Order of two Bloch levels at Γ in an oblique lattice with plane group p2

A particle in the infinite continuum has H = −∇² + V, with

V = −0.1 C₁ − 0.05 C₂
C₁ = cos x
C₂ = cos(x − y)

The coordinates are the phases bᵢ·r of the cell's reciprocal basis, so ∇² = ∂x² + 0.5∂x∂y + 1.25∂y², with energies in units of ħ²b₁²/2m. Reciprocal vectors G = (h, j) have integer entries, and |G|² = h² + 0.5hj + 1.25j².

At Bloch vector k = (0, 0), sector A is even under (x, y) → (−x, −y). Sector B is odd under (−x, −y). Bound their lowest levels, E_A and E_B, and Δ = E_B − E_A.

Bounds are rounded outwards (lower ones down, upper ones up). Percentages, and bounds on Δ for this V, come from the printed numbers.

Term by term, V ≥ v = −(0.1×1 + 0.05×1) = −0.15.

Sector A has symmetrized waves of kinetic energy 0, 1, 1.25, …, of which six are needed.

function | kinetic energy t | mean square
f₁ = 1 | 0 | 1
f₂ = cos x | 1 | 1/2
f₃ = cos y | 1.25 | 1/2
f₄ = cos(x − y) | 1.75 | 1/2
f₅ = cos 2x | 4 | 1/2
f₆ = cos(2x − y) | 4.25 | 1/2

C₁f₁ = f₂
C₂f₁ = f₄
Vf₁ = −0.1 f₂ − 0.05 f₄
C₁f₂ = (1/2) f₁ + (1/2) f₅
C₂f₂ = (1/2) f₃ + (1/2) f₆
Vf₂ = −0.05 f₁ − 0.025 f₃ − 0.05 f₅ − 0.025 f₆

So f₁ has energy θ = 0, and squared couplings (after normalization) w₂ = 0.1²/2 = 0.005 and w₄ = 0.05²/2 = 0.00125. Orthogonal to f₁ and f₂, H ≥ t + v ≥ 1.25 − 0.15 = 1.1. So E = −0.0058 is a lower bound if the Schur complement of H − E on f₁ and f₂ is nonnegative. Each other function lowers that by at most the product of its couplings over t + v − E, which leaves [[a, b], [b, c]], with
a = 0.0058 − 0.00125/1.6058 ≥ 0.00502
c = 0.5029 − 0.0003125/1.1058 − 0.00125/3.8558 − 0.0003125/4.1058 ≥ 0.50221
b = −0.05
As a > 0 and ac ≥ b², E_A ≥ −0.0058. From above, f₁ + u f₂ has energy (−0.1 u + 0.5 u²)/(1 + 0.5 u²), and u = 0.1 gives E_A ≤ −0.0049.

Sector B starts at t = 1, 1.25, 1.75, …, of which seven are needed.

function | t | mean square
g₁ = sin x | 1 | 1/2
g₂ = sin y | 1.25 | 1/2
g₃ = sin(x − y) | 1.75 | 1/2
g₄ = sin(x + y) | 2.75 | 1/2
g₅ = sin 2x | 4 | 1/2
g₆ = sin(2x − y) | 4.25 | 1/2
g₇ = sin(x − 2y) | 5 | 1/2

C₁g₁ = (1/2) g₅
C₂g₁ = (1/2) g₂ + (1/2) g₆
Vg₁ = −0.025 g₂ − 0.05 g₅ − 0.025 g₆
C₁g₂ = −(1/2) g₃ + (1/2) g₄
C₂g₂ = (1/2) g₁ − (1/2) g₇
Vg₂ = −0.025 g₁ + 0.05 g₃ − 0.05 g₄ + 0.025 g₇

Here θ = 1, and w₂ = 0.025² = 0.000625, w₅ = 0.05² = 0.0025 and w₆ = 0.025² = 0.000625. Keeping g₁ and g₂, with E = 0.9963 below 1.75 − 0.15:
a = 0.0037 − 0.0025/2.8537 − 0.000625/3.1037 ≥ 0.00262
c = 0.2537 − 0.0025/0.6037 − 0.0025/1.6037 − 0.000625/3.8537 ≥ 0.24783
b = −0.025
As a > 0 and ac ≥ b², E_B ≥ 0.9963. From above, g₁ + u g₂ has energy (1 − 0.05 u + 1.25 u²)/(1 + u²), and u = 0.099 gives E_B ≤ 0.9976.

So far 1.0012 ≤ Δ ≤ 1.0034, which already puts A lower. Now let P project on a sector's n functions of least kinetic energy, listed above or not. Ritz's upper bound ignores the rest. Schur's lower bound keeps the couplings to them, but lowers V to −0.15 among them. Aronszajn's lowers W = V + 0.15 ≥ 0 to WP(PWP)⁻¹PW, and also bounds the second level, which Temple's inequality needs.

sector | n | Ritz (upper) | Schur | Aronszajn | Temple | (upper − best lower)/splitting | time
A | 1 | 0.0000 | −0.0067 | −0.0064 | −0.0071 | 0.64% | 4 ms
A | 3 | −0.00497 | −0.00577 | −0.00575 | −0.00624 | 0.078% | 3 ms
A | 7 | −0.00569465 | −0.00569470 | −0.00569470 | −0.00569492 | 5.0×10⁻⁶% | 3 ms
B | 1 | 1.0000 | 0.9930 | 0.9933 | 0.9658 | 0.67% | 4 ms
B | 3 | 0.9975 | 0.9964 | 0.9964 | 0.9849 | 0.11% | 4 ms
B | 8 | 0.99646425 | 0.99646406 | 0.99646406 | 0.99645859 | 1.9×10⁻⁵% | 3 ms

Hence 1.00215871 ≤ Δ ≤ 1.00215895, and A is lower. Among all the levels at this k (uncertified), E_A is band 1 and E_B is band 2.

First-order perturbation theory gives Δ = 1. Second order gives 0 − 0.005/1 − 0.00125/1.75 ≈ −0.0057143 for A, which is provably too low, by about 0.0020% of |Δ|. For B it gives 1 − 0.000625/0.25 − 0.0025/3 − 0.000625/3.25 ≈ 0.9964744, which is provably too high, by about 0.0010% of |Δ|.

With λV in place of V, the two unrounded second-order sums predict Δ ≈ 1 + 0.002189 λ².

λ | predicted | certified Δ
−1 | 1.00 | [1.00, 1.01]
0.25 | 1.00 | [1.00, 1.01]
0.5 | 1.00 | [1.00, 1.01]
1 | 1.00 | [1.00, 1.01]
2 | 1.01 | [1.00, 1.01]
4 | 1.04 | [1.02, 1.03]